Two-mode Dicke model of 2 + 5 qubits with a diamagnetic term and a direct dipole coupling

Qubits with Pauli matrices X, Y, Z form groups of N = 2 and 5, and Σₛ sums over group s. They couple to two untruncated modes through q = a + a†, q′ = b + b† and yₛ = ΣₛXᵢ/√Nₛ. In units of a's quantum,
H = a†a + 4b†b + 0.25Σ₁Zᵢ + 2Σ₂Zᵢ + 0.25q² + 0.3qy₁ + 0.2qy₂ + 0.4q′y₂ − 0.25y₁².
Enclose the ground energy E over all spin sectors, and ⟨q²⟩.

Bounds are rounded outwards (lower ones down, upper ones up), and product states' energies are rounded up. Gaps come from the printed numbers.

With |A|² = A†A, a†a = |a − a†|²/4 + q²/4 − 1/2, so the commuting coordinates x = (q, q′, y₁, y₂) have the potential xᵀKx/4, with K = [2, 0, 0.6, 0.4; 0, 4, 0, 0.8; 0.6, 0, −1, 0; 0.4, 0.8, 0, 0]. The qubits' splittings are Δ = 0.5, 4. If each group were an oscillator (Holstein–Primakoff), the squared frequencies would be the eigenvalues of diag(1, 4, 0.5, 4)(K + diag(0, 0, 0.5, 4)), so z⁴ − 33.75z³ + 300.44z² − 398.24z − 164.5568 = 0 and z ≈ −0.329, 2.03, 12.8, 19.2. A negative root means that ⟨X⟩ = 0 is unstable at large N, so there is no estimate. A product state with ⟨X⟩ = 0.682, 0.014, and each mode in its best Gaussian state, gives E ≤ −10.5676. Ritz's method on 8928 permutation-symmetric states about ⟨X⟩ = 0 gives E ≤ −10.6839, a gain of C ≈ 0.116.

From below, subtract |A|²/4 for one operator A on each mode and each qubit, as if the ground state were a Gaussian in x.
For a: A = (a − a†) + 1.391q − 0.006q′ + 0.374y₁ + 0.075y₂. Its commutator leaves (1.391 − 1)/2 = 0.1955.
For b: A = 2(b − b†) − 0.011q + 1.989q′ + 0.002y₁ + 0.201y₂. Its commutator leaves (3.978 − 4)/2 = −0.011.
For a qubit of group 1: A = −icY + 1.144(X − y₁/√2) + (0.201q + 0.001q′ + 0.406y₁ − 0.004y₂)/√2. Its own X has the weight 1.144 + (0.406 − 1.144)/2 = 0.775, so c = 0.5/0.775 ≈ 0.64516 makes the commutator supply 0.25Z. In the sum over the group, Σ(X − y/√N)² = N − y² and its cross terms cancel, so the group costs 2(c² + 1.144²)/4 ≤ 0.8625.
For a qubit of group 2: A = −icY + 2.005(X − y₂/√5) + (0.15q + 0.201q′ − 0.014y₁ + 1.992y₂)/√5. Its own X has the weight 2.005 + (1.992 − 2.005)/5 = 2.0024, so c = 4/2.0024 ≈ 1.9976, and the cost is 5(c² + 2.005²)/4 ≤ 10.0131.
Let W's rows be the linear forms in x that end each A. What is left of K is
K + diag(0, 0, 1.144², 2.005²) − WᵀW = [0.002097, −0.000126, 0.000282, −0.00011; −0.000126, 0.003441, 0.000674, 0.000273; 0.000282, 0.000674, 0.003824, 0.00106; −0.00011, 0.000273, 0.00106, 0.005919].
That is positive semidefinite, with the nonzero pivots 0.0021, 0.0034, 0.0036, 0.0056, so E ≥ 0.1955 − 0.011 − 0.8625 − 10.0131 = −10.6911.

With more digits, and with parts of W left out:
restriction | lower bound | gap/C | time
no x in the modes' A (adiabatic) | −13.310 | 23 | 20 ms
W diagonal | −11.562 | 7.6 | 20 ms
no q or q′ in the qubits' A | −10.731 | 0.41 | 20 ms
no y in the modes' A | −10.868 | 1.6 | 20 ms
no restriction | −10.6869 | 0.026 | 20 ms

Re-optimized squares give H + 0.05q² ≥ −10.6466 and H − 0.05q² ≥ −10.7302. Subtracting E ≤ −10.6839 and dividing shows 0.746 ≤ ⟨q²⟩ ≤ 0.926 in the ground state, where a's vacuum has 1.

With one thing changed, and C taken afresh in each row:
change | product state's ⟨X⟩ | its energy | oscillator estimate | E | gap/C
mode–qubit couplings × 0.25 | 0.209, 0 | −10.54301 | unstable | [−10.60697, −10.60683] | 0.0022
× 0.5 | 0.399, 0.002 | −10.54476 | unstable | [−10.62234, −10.62178] | 0.0073
× 0.75 | 0.558, 0.006 | −10.5516 | unstable | [−10.6487, −10.6472] | 0.016
× 1.5 | 0.842, 0.041 | −10.6409 | unstable | [−10.8057, −10.7968] | 0.057
× 2 | 0.923, 0.092 | −10.787 | unstable | [−10.999, −10.977] | 0.12
each N × 4 | 0.881, 0.018 | −42.632 | unstable | [−42.732, −42.676] | 1.3
each N × 20 | 0.902, 0.018 | −213.788 | unstable | [−213.877, −213.821] | 1.7